The vorticity at which a superconducting ring nucleates in a non-uniform field

The linearized Ginzburg–Landau operator H = (−i∇ − A)² + 4r² acts on the continuum ring 2/3 < r < 1, with ∂ψ/∂r = 0 at r = 2/3 and ∂ψ/∂r = 0 at r = 1. The field is B = 8 − 8r², in the hole too, so A_φ = 4r − 2r³. Which angular factor e^(imφ) has the lowest level E, and what is E?

Bounds are rounded outwards (lower ones down, upper ones up). Gaps come from the printed numbers.

The enclosed flux is Φ = 4r² − 2r⁴ quanta, and sector m has the potential (m − Φ)²/r² + 4r². Since 112/81 ≤ Φ ≤ 2, any m < 1 or m > 2 has a higher potential everywhere than the nearer of those two, and can't be lowest. Put r = 2/3 + (1/3)x and call the radial function f(x). For f > 0 obeying the boundary conditions, a sector's lowest level lies within the range of Hf/f (Barta). When its numerator and denominator are expanded in x^j(1 − x)^(n − j), with n the larger degree, Hf/f is a weighted mean of the ratios of their coefficients. Numerical solutions suggest separating the sectors at 3.5.

m = 2: Hf = [−(26244 + 26244x + 6561x²)f″ − (13122 + 6561x)f′ + (7684 + 2368x + 15376x² + 2272x³ − 1892x⁴ + 64x⁵ + 304x⁶ + 64x⁷ + 4x⁸)f]/(2916 + 2916x + 729x²), with f′(1) = 0 and f′(0) = 0.
  f = 64 − 3x² + 2x³, f′ = −6x + 6x²,
  Hf/f = (649240 + 72820x + 646084x² + 35574x³ − 162480x⁴ + 28032x⁵ + 29676x⁶ + 120x⁷ − 528x⁸ + 416x⁹ + 116x¹⁰ + 8x¹¹)/(186624 + 186624x + 37908x² − 2916x³ + 3645x⁴ + 1458x⁵).
The ratios are 649240/186624 ≈ 3.48, 7214460/2239488 ≈ 3.22, 37082484/12168468 ≈ 3.05, 116251830/39529296 ≈ 2.94, 246368736/85325805 ≈ 2.89, 369398880/128540925 ≈ 2.87, 398484036/137947941 ≈ 2.89, 308320344/105498693 ≈ 2.92, 167296752/56365551 ≈ 2.97, 60544908/20043855 ≈ 3.02, 13148244/4271211 ≈ 3.08, 1299078/413343 ≈ 3.14, all below 3.5.

m = 1: Hf = [−(26244 + 26244x + 6561x²)f″ − (13122 + 6561x)f′ + (6145 + 15328x + 13432x² − 320x³ − 2216x⁴ + 64x⁵ + 304x⁶ + 64x⁷ + 4x⁸)f]/(2916 + 2916x + 729x²).
  f = 38 − 3x² + 2x³, f′ = −6x + 6x²,
  Hf/f = (390974 + 503732x + 177053x² − 163952x³ − 93848x⁴ + 30256x⁵ + 17560x⁶ − 2192x⁷ − 632x⁸ + 416x⁹ + 116x¹⁰ + 8x¹¹)/(110808 + 110808x + 18954x² − 2916x³ + 3645x⁴ + 1458x⁵).
The ratios are 390974/110808 ≈ 3.53, 4804446/1329696 ≈ 3.61, 26717943/7221474 ≈ 3.70, 88608175/23437350 ≈ 3.78, 194437704/50526261 ≈ 3.85, 296068824/76000437 ≈ 3.90, 318926106/81427113 ≈ 3.92, 242891946/62169849 ≈ 3.91, 128136330/33165855 ≈ 3.86, 44598762/11779911 ≈ 3.79, 9222579/2508489 ≈ 3.68, 859491/242757 ≈ 3.54, all above 3.5.

So the ground state has m = 2. Polynomials fitted to flatten Hf/f about the numerical energies, checked exactly, for it and for m = 1, which lies about 0.727 higher:
degree | E ≥ | E ≤ | m = 1 level ≥ | ≤ | E's gap/splitting | seconds
3 | 2.88 | 3.38 | 3.52 | 3.88 | 0.69 | 0.01
4 | 2.96 | 3.11 | 3.748 | 3.769 | 0.21 | 0.01
6 | 3.0301 | 3.0322 | 3.75753 | 3.75792 | 0.0029 | 0.03
8 | 3.031097 | 3.031142 | 3.7577204 | 3.7577252 | 6.2e-5 | 0.02
11 | 3.03111933 | 3.03111947 | 3.7577227989 | 3.7577228054 | 1.9e-7 | 0.04

The candidate sectors' lowest levels are about 3.758 (m = 1) and 3.031 (m = 2). The commutator bound H ≥ B + 4r² would claim 4, which is false here: it omits a boundary term.

The lowest sector as B is scaled:
factor | m | lower | upper
0.3 | 1 | 3.2201 | 3.2202
0.55 | 1 | 2.9029 | 2.9030
0.85 | 1 | 3.2690 | 3.2691
1 | 2 | 3.0311 | 3.0312
1.1 | 2 | 2.9586 | 2.9587
So E is lower at factor 0.55 than at 0.3, although the field is stronger.